The spectral gap from a supersymmetric partner

(a) On the line let W = 3x³ − x|x| + x and H₋ = −d²/dx² + W² − W′. Its gap Δ is the slowest relaxation rate of the diffusion dX = −2W(X)dt + √2·dB. Bound Δ.
(b) As in (a), with W = 3x³ − (3/2)x|x| + x.

Bounds are rounded outwards (lower ones down, upper ones up). Percentages come from the rounded numbers as printed.

(a) With Q = d/dx + W, H₋ = Q†Q annihilates the normalizable exp(−∫W). QQ† has the same spectrum without that zero, so Δ is the lowest level of H = QQ† = −d²/dx² + V, with V = W² + W′. V and its ground state are even, so only x > 0 is written. For x > 0, V = 9x⁶ − 6x⁵ + 7x⁴ − 2x³ + 10x² − 2x + 1.

As H = H₋ + 2W′ and
  2W′ − 16/9 = 18x² − 4x + 2/9 = 18(x − 1/9)² ≥ 0
the Bakry–Émery bound is Δ ≥ 16/9 > 1.777.

For real w(x), integrating ‖ψ′ + wψ‖² by parts gives H = A†A + U, with A = d/dx + w and U = V + w′ − w² (w(0) = 0 leaves no boundary term). As A†A ≥ 0, Δ ≥ inf U, and a number lies under U if the difference can be written with no negative term.

With w = ax, U = 9x⁶ − 6x⁵ + 7x⁴ − 2x³ + (10 − a²)x² − 2x + a + 1, and inf U is largest near a = 2.91. For w = 3x,
  w′ = 3 and w² = 9x²
  U = 9x⁶ − 6x⁵ + 7x⁴ − 2x³ + x² − 2x + 4
  U − 10/3 = 9x⁶ − 6x⁵ + 7x⁴ − 2x³ + x² − 2x + 2/3 = 9x⁴(x − 1/3)² + (x − 1/2)²(6x² + 4x + 2) + (3/2)(x − 1/3)² ≥ 0
so Δ ≥ 10/3 > 3.333.

With w = bx³ + ax, U = (9 − b²)x⁶ − 6x⁵ + (7 − 2ab)x⁴ − 2x³ + (−a² + 3b + 10)x² − 2x + a + 1, and inf U is largest near a = 3.04 and b = 1.43. For w = 29x³/20 + 121x/40,
  w′ = 87x²/20 + 121/40 and w² = 841x⁶/400 + 3509x⁴/400 + 14641x²/1600
  U = 2759x⁶/400 − 6x⁵ − 709x⁴/400 − 2x³ + 8319x²/1600 − 2x + 161/40
  U − 19/5 = (x − 1/4)²[(x − 4/5)²(2759x²/400 + 34687x/4096 + 45/8) + 8317x³/512000 + 9917x²/320000] + 2739x²/102400 + 2433x/102400 ≥ 0
so Δ ≥ 19/5 = 3.8.

No orthogonality is needed for an upper bound on the partner. The state ψ = e^(−a²x²/2) has ⟨xⁿ⁺²⟩/⟨xⁿ⟩ = (n + 1)/(2a²) and ⟨x⟩ = 1/(√π·a), and kinetic energy a²/2. So ⟨H⟩ = a²/2 + 135/(8a⁶) − 12/(√π·a⁵) + 21/(4a⁴) − 2/(√π·a³) + 5/a² − 2/(√π·a) + 1, which has a minimum near a = 1.94, and a = 2 gives Δ ≤ 2 + 135/512 − 3/(8√π) + 21/64 − 1/(4√π) + 5/4 − 1/√π + 1 < 3.925.

So 3.800 ≤ Δ ≤ 3.925, a gap of 3.2% of Δ itself. Numerically (uncertified) Δ ≈ 3.8732. On the same scale the lower bounds 1.777, 3.333 and 3.800 miss it by 54%, 14% and 1.9%, and the upper by 1.3%.

(b) For x > 0, V = 9x⁶ − 9x⁵ + 33x⁴/4 − 3x³ + 10x² − 3x + 1.

As H = H₋ + 2W′ and
  2W′ − 3/2 = 18x² − 6x + 1/2 = 18(x − 1/6)² ≥ 0
the Bakry–Émery bound is Δ ≥ 3/2 = 1.5.

With w = ax, U = 9x⁶ − 9x⁵ + 33x⁴/4 − 3x³ + (10 − a²)x² − 3x + a + 1, and inf U is largest near a = 2.62. For w = 5x/2,
  w′ = 5/2 and w² = 25x²/4
  U = 9x⁶ − 9x⁵ + 33x⁴/4 − 3x³ + 15x²/4 − 3x + 7/2
  U − 17/6 = 9x⁴(x − 1/2)² + 6x²(x − 1/4)² + (27/8)(x − 4/9)² ≥ 0
so Δ ≥ 17/6 > 2.833.

With w = bx² + ax, U = 9x⁶ − 9x⁵ + (33/4 − b²)x⁴ − (2ab + 3)x³ + (10 − a²)x² + (2b − 3)x + a + 1, and inf U is largest near a = 2.36 and b = 1.17. For w = 9x²/8 + 19x/8,
  w′ = 9x/4 + 19/8 and w² = 81x⁴/64 + 171x³/32 + 361x²/64
  U = 9x⁶ − 9x⁵ + 447x⁴/64 − 267x³/32 + 279x²/64 − 3x/4 + 27/8
  U − 53/16 = (x − 5/8)²[(1936/625)(x − 5/22)² + 9x⁴ + 6962x³/3125 + 1967x²/625] + 277x⁵/12500 + 7x⁴/800 ≥ 0
so Δ ≥ 53/16 > 3.312.

With w = kx³ + bx² + ax, U = (9 − k²)x⁶ − (2bk + 9)x⁵ + (−2ak − b² + 33/4)x⁴ − (2ab + 3)x³ + (−a² + 3k + 10)x² + (2b − 3)x + a + 1, and inf U is largest near a = 2.51, b = 0.679 and k = 0.678. For w = 3x³/4 + 13x²/20 + 5x/2,
  w′ = 9x²/4 + 13x/10 + 5/2 and w² = 9x⁶/16 + 39x⁵/40 + 1669x⁴/400 + 13x³/4 + 25x²/4
  U = 135x⁶/16 − 399x⁵/40 + 1631x⁴/400 − 25x³/4 + 6x² − 17x/10 + 7/2
  U − 67/20 = (x − 1/5)²[(x − 4/5)²(135x²/16 + 69x/10 + 137/50) + 4(x − 7/10)² + 11x/500 + 3/125] + 211x/12500 + 31/62500 ≥ 0
so Δ ≥ 67/20 = 3.35.

The state ψ = e^(−a²x²/2) has ⟨xⁿ⁺²⟩/⟨xⁿ⟩ = (n + 1)/(2a²) and ⟨x⟩ = 1/(√π·a), and kinetic energy a²/2. So ⟨H⟩ = a²/2 + 135/(8a⁶) − 18/(√π·a⁵) + 99/(16a⁴) − 3/(√π·a³) + 5/a² − 3/(√π·a) + 1, which has a minimum near a = 1.86, and a = 9/5 gives Δ ≤ 81/50 + 78125/157464 − 6250/(6561√π) + 6875/11664 − 125/(243√π) + 125/81 − 5/(3√π) + 1 < 3.481.

So 3.350 ≤ Δ ≤ 3.481, a gap of 3.8% of Δ itself. Numerically (uncertified) Δ ≈ 3.4228. On the same scale the lower bounds 1.500, 2.833, 3.312 and 3.350 miss it by 56%, 17%, 3.2% and 2.1%, and the upper by 1.7%.